A particle in a wavy disc with the harmonics 3, 4 and 6

A hard wall follows (1.25ρ cos t, ρ sin t), with ρ = 1 + 0.1 cos 3t − 0.05 cos 4t − 0.05 cos 6t. Bound the lowest eigenvalue λ of the continuum −∇² inside.

Bounds, including those on the sums u and v, are rounded outwards (lower ones down, upper ones up). Percentages come from the printed bounds.

The area is 1.259375π, so Faber–Krahn gives λ ≥ 4.592. In polar coordinates, these two sums solve −∇²ψ = k²ψ exactly, for k = 2.17 and 2.31:

u = J₀(2.17r) − 0.08 J₁(2.17r) cos θ + 0.37 J₂(2.17r) cos 2θ + 0.61 J₃(2.17r) cos 3θ − 0.2 J₄(2.17r) cos 4θ − 0.36 J₅(2.17r) cos 5θ − 17 J₆(2.17r) cos 6θ
v = J₀(2.31r) − 0.03 J₁(2.31r) cos θ + 0.25 J₂(2.31r) cos 2θ + 0.73 J₃(2.31r) cos 3θ − 0.17 J₄(2.31r) cos 4θ + 0.29 J₅(2.31r) cos 5θ − 11 J₆(2.31r) cos 6θ

Along the part of the wall that symmetry doesn't repeat, with each term rounded to three decimals and left out if that gives zero:

t | r, θ | u on the wall | v on the wall
0° | 1.250, 0.0° | −0.148 − 0.035 + 0.174 + 0.156 − 0.019 − 0.010 − 0.112 = 0.006 | −0.220 − 0.011 + 0.121 + 0.211 − 0.020 + 0.011 − 0.102 = −0.010
15° | 1.291, 12.1° | −0.186 − 0.032 + 0.161 + 0.134 − 0.014 − 0.006 − 0.040 = 0.017 | −0.254 − 0.010 + 0.111 + 0.180 − 0.015 + 0.006 − 0.036 = −0.018
30° | 1.282, 24.8° | −0.177 − 0.030 + 0.114 + 0.044 + 0.003 + 0.006 + 0.110 = 0.070 | −0.247 − 0.010 + 0.079 + 0.059 + 0.003 − 0.007 + 0.100 = −0.023
45° | 1.108, 38.7° | −0.032 + 0.035 − 0.053 + 0.012 + 0.006 + 0.036 = 0.004 | −0.078 − 0.011 + 0.025 − 0.073 + 0.012 − 0.006 + 0.033 = −0.098
60° | 0.935, 54.2° | 0.208 − 0.027 − 0.042 − 0.078 + 0.006 − 0.018 = 0.049 | 0.133 − 0.010 − 0.030 − 0.108 + 0.006 − 0.017 = −0.026
75° | 0.921, 71.5° | 0.225 − 0.015 − 0.104 − 0.065 − 0.002 − 0.003 − 0.007 = 0.029 | 0.151 − 0.005 − 0.076 − 0.090 − 0.002 + 0.003 − 0.007 = −0.026
90° | 1.000, 90.0° | 0.127 − 0.144 − 0.009 + 0.032 = 0.006 | 0.050 − 0.104 − 0.010 + 0.030 = −0.034
105° | 1.065, 108.5° | 0.049 + 0.014 − 0.123 + 0.092 − 0.003 + 0.005 − 0.017 = 0.017 | −0.029 + 0.005 − 0.088 + 0.126 − 0.003 − 0.005 − 0.015 = −0.009
120° | 1.148, 125.8° | −0.044 + 0.023 − 0.052 + 0.125 + 0.012 − 0.058 = 0.006 | −0.121 + 0.008 − 0.037 + 0.171 + 0.012 − 0.053 = −0.020
135° | 1.269, 141.3° | −0.165 + 0.027 + 0.039 + 0.071 + 0.018 − 0.010 + 0.075 = 0.055 | −0.236 + 0.009 + 0.027 + 0.095 + 0.019 + 0.011 + 0.068 = −0.007
150° | 1.282, 155.2° | −0.177 + 0.030 + 0.114 − 0.044 + 0.003 − 0.006 + 0.110 = 0.030 | −0.247 + 0.010 + 0.079 − 0.059 + 0.003 + 0.007 + 0.100 = −0.107
165° | 1.117, 167.9° | −0.009 + 0.040 + 0.147 − 0.099 − 0.009 + 0.003 − 0.018 = 0.055 | −0.087 + 0.014 + 0.104 − 0.136 − 0.009 − 0.003 − 0.017 = −0.134
180° | 1.000, 180.0° | 0.127 + 0.045 + 0.144 − 0.096 − 0.009 + 0.004 − 0.032 = 0.183 | 0.050 + 0.016 + 0.104 − 0.133 − 0.010 − 0.004 − 0.030 = −0.007

A fine grid with a bound on the second derivative proves u ≥ 0.0012 and v ≤ −0.0058 on the whole wall. As v(0) = 1, a nodal domain of v lies inside, so λ ≤ 2.31² = 5.3361. If u were negative somewhere inside, that nodal domain would have the level 2.17², and so by Faber–Krahn an area of at least 1.228π. For r ≤ 0.2, |Jₘ(x)| ≤ (x/2)ᵐ/m! gives u ≥ J₀(0.434) − 0.028 > 0. The remaining area 1.219375π is too small. So u is positive, and by Barta λ ≥ 2.17² = 4.7089. Linear programs for the coefficients, which must leave a margin for the gaps in the grid, give:

highest order | lower | upper | gap/upper | time
0 | 3.38 | 7.03 | 52% | 0.2 s
1 | 3.40 | 6.60 | 48% | 0.5 s
2 | 4.12 | 6.58 | 37% | 0.5 s
4 | 4.34 | 5.59 | 22% | 0.6 s
7 | 4.74 | 5.26 | 9.9% | 0.8 s
11 | 4.84 | 5.16 | 6.2% | 1.2 s
17 | 4.92 | 5.08 | 3.1% | 1.3 s

The best lower bound, 4.92, beats Faber–Krahn by 7.1%.